Free energy of the two-species Widom–Rowlinson gas on a three-dimensional net with coordination 6 and 8

The infinite net has sites A and B in each cell (x,y,z). The bonds are A–A(0,0,1), A–B, A–B(0,−1,0), A–B(0,0,−1), A–B(1,−1,0), B–B(1,0,0), B–B(1,0,1) and their translates, where a bare letter means cell 0. Each site is empty (0, with n = 0) or holds a particle a or b (n = 1). cᵢⱼ is 1 for two particles of different species and otherwise 0. The Boltzmann weight has a factor (1 − cᵢⱼ) for each bond and (1/5)^nᵢ for each site. Z sums these weights on a box of N sites with free boundaries. Bound p = lim (ln Z)/N, which is −βf per site.

Bounds are rounded outwards (lower ones down, upper ones up). Gaps and percentages come from the printed numbers, unless stated otherwise.

Give the states 0, a, b independent probabilities (5/6, 1/6, 0) on every site, which breaks no exclusion. By Gibbs–Bogoliubov, p is at least any state's entropy plus its mean log weight, here 0.4506 + (1/6) ln(1/5), so p ≥ 0.1823.

Order the sites by z, then y, then x, then letter, and write the weight as a product of one factor W per site, which depends on that site and on a few earlier ones, its shield. Summing over the last site turns its W into a number R(shield), and so on backwards, so each site multiplies Z by between min R and max R. Moving a positive factor from some sites in one W to their translates in another leaves p unchanged, and can make R more even. Each site is numbered 0, and its shield 1, 2, … is the first k of its list, but always includes those before the semicolon, with which it interacts.
A: B(1,−1,0), B(0,−1,0), B(0,0,−1), A(0,0,−1); B(−1,0,0), B(−1,0,−1), B(0,1,−1), B(−1,−1,0), B(−1,1,−1), A(0,1,−1)
B: A, B(−1,0,0), B(−1,0,−1); B(0,1,−1), B(0,0,−1), B(−1,1,−1), A(0,1,−1), A(−1,1,−1), B(1,0,−1), B(1,−1,0)
Shield states are listed up to permuting the species. States that break an exclusion within the shield cannot occur, and are left out.

With nothing moved, only the sites that interact with site 0 matter.
A: With the exclusion already obeyed on 1–2 and 3–4, W = (1 − c₀₁)(1 − c₀₂)(1 − c₀₃)(1 − c₀₄) · (1/5)^n₀, so R(0000) = 1 + 2×1/5 = 7/5, R(0a0b) = R(0ab0) = R(0abb) = R(a00b) = R(a0b0) = R(a0bb) = R(aa0b) = R(aab0) = R(aabb) = 1, and otherwise R = 6/5.
B: W = (1 − c₀₁)(1 − c₀₂)(1 − c₀₃) · (1/5)^n₀, so R(000) = 1 + 2×1/5 = 7/5, R(0ab) = R(a0b) = R(aab) = R(ab0) = R(aba) = R(abb) = 1, and otherwise R = 6/5.
Hence 1 × 1 ≤ e^(2p) ≤ 7/5 × 7/5, and 0.000 ≤ p ≤ 0.337.

At k = 3, move factors from 1 of A to 0 of B; 2 of A to 0 of B; 2 of B to 0 of B; 3 of B to 0 of B and 1,2 of A to 0,2 of B.
A: With the exclusion already obeyed on 1–2 and 3–4, W = (1 − c₀₁)(1 − c₀₂)(1 − c₀₃)(1 − c₀₄) · (1/5)^n₀ · (6/5)^(n₁ − n₁n₂ + n₂), so R(0000) = 1 + 2×1/5 = 7/5, R(0a00) = R(0a0a) = R(0aa0) = R(0aaa) = R(a000) = R(a00a) = R(a0a0) = R(a0aa) = R(aa00) = R(aa0a) = R(aaa0) = R(aaaa) = 6/5 + 6/25 = 36/25, and otherwise R = 6/5.
B: W = (1 − c₀₁)(1 − c₀₂)(1 − c₀₃) · (1/5)^n₀ · (5/6)^(2n₀ − n₀n₂) · (17/18)^(2n₀ − n₂ − n₃), so R(000) = 1.248, R(00a) = R(a0a) = 1.190, R(0a0) = R(aa0) = 1.216, R(0aa) = R(aaa) = 1.121 + 0.167 = 1.288, R(a00) = 1.124, R(a0b) = R(ab0) = 1.059, and otherwise R = 1.121.
Hence, rounding outwards, 6/5 × 1.058 ≤ e^(2p) ≤ 36/25 × 1.288, and 0.119 ≤ p ≤ 0.309.

Next, arbitrary moved factors are optimized for each side separately, the lower one by a local search. The upper bound is then the Markov entropy decomposition, which replaces the entropy per site by that of a site given its shield. Gaps are relative to Δ ≈ 0.245, the midpoint of the best bounds.
k | shield states | p ≥ | p ≤ | gap/Δ | time
3 | 39 | 0.235 | 0.286 | 21% | 0.3 s
4 | 66 | 0.235 | 0.286 | 21% | 0.3 s
5 | 151 | 0.237 | 0.275 | 16% | 0.4 s
6 | 358 | 0.239 | 0.260 | 8.6% | 0.7 s
7 | 910 | 0.239 | 0.257 | 7.3% | 2 s
8 | 1,999 | 0.239 | 0.251 | 4.9% | 4 s
9 | 4,615 | 0.2397 | 0.2497 | 4.1% | 9 s
10 | 10,120 | 0.2397 | 0.2493 | 3.9% | 16 s

Adding B(−1,0,−1) for A and B(−1,1,−1) for B at k = 6 divides the gap by 1.8, while adding B(0,1,−1) for B at k = 4 doesn't change it to the digits shown. The Bethe approximation, 0.2457, is not excluded by the bounds. At k = 6, the upper bound is 0.337 with nothing moved, 0.299 with one-site factors, 0.261 with pairs and 0.260 with triples, as with all factors. Leaving one site that doesn't interact with site 0 out of a k = 6 shield raises the unrounded upper bound by these shares of Δ: for A, B(−1,0,0) 2.2%, B(−1,0,−1) 2.6%; for B, B(0,1,−1) 2.3%, B(0,0,−1) 2.5%, B(−1,1,−1) 1.4%.

The local distribution that attains the k = 10 upper bound has, uncertified, ⟨nᵢ⟩ = 0.179, against 0.167 in the product state. With the weight (1/5)^(nᵢ) changed to w^(nᵢ), w = 3/20 gives p ≤ 0.2021 and w = 4/15 gives p ≤ 0.3053. As p is convex in ln w, with slope ⟨nᵢ⟩, chords to p ≥ 0.2397 prove 0.130 ≤ ⟨nᵢ⟩ ≤ 0.229, averaged over sites. For the entropy s = p − ⟨nᵢ⟩ ln(1/5) that means 0.44 ≤ s ≤ 0.62, out of ln 3 = 1.099.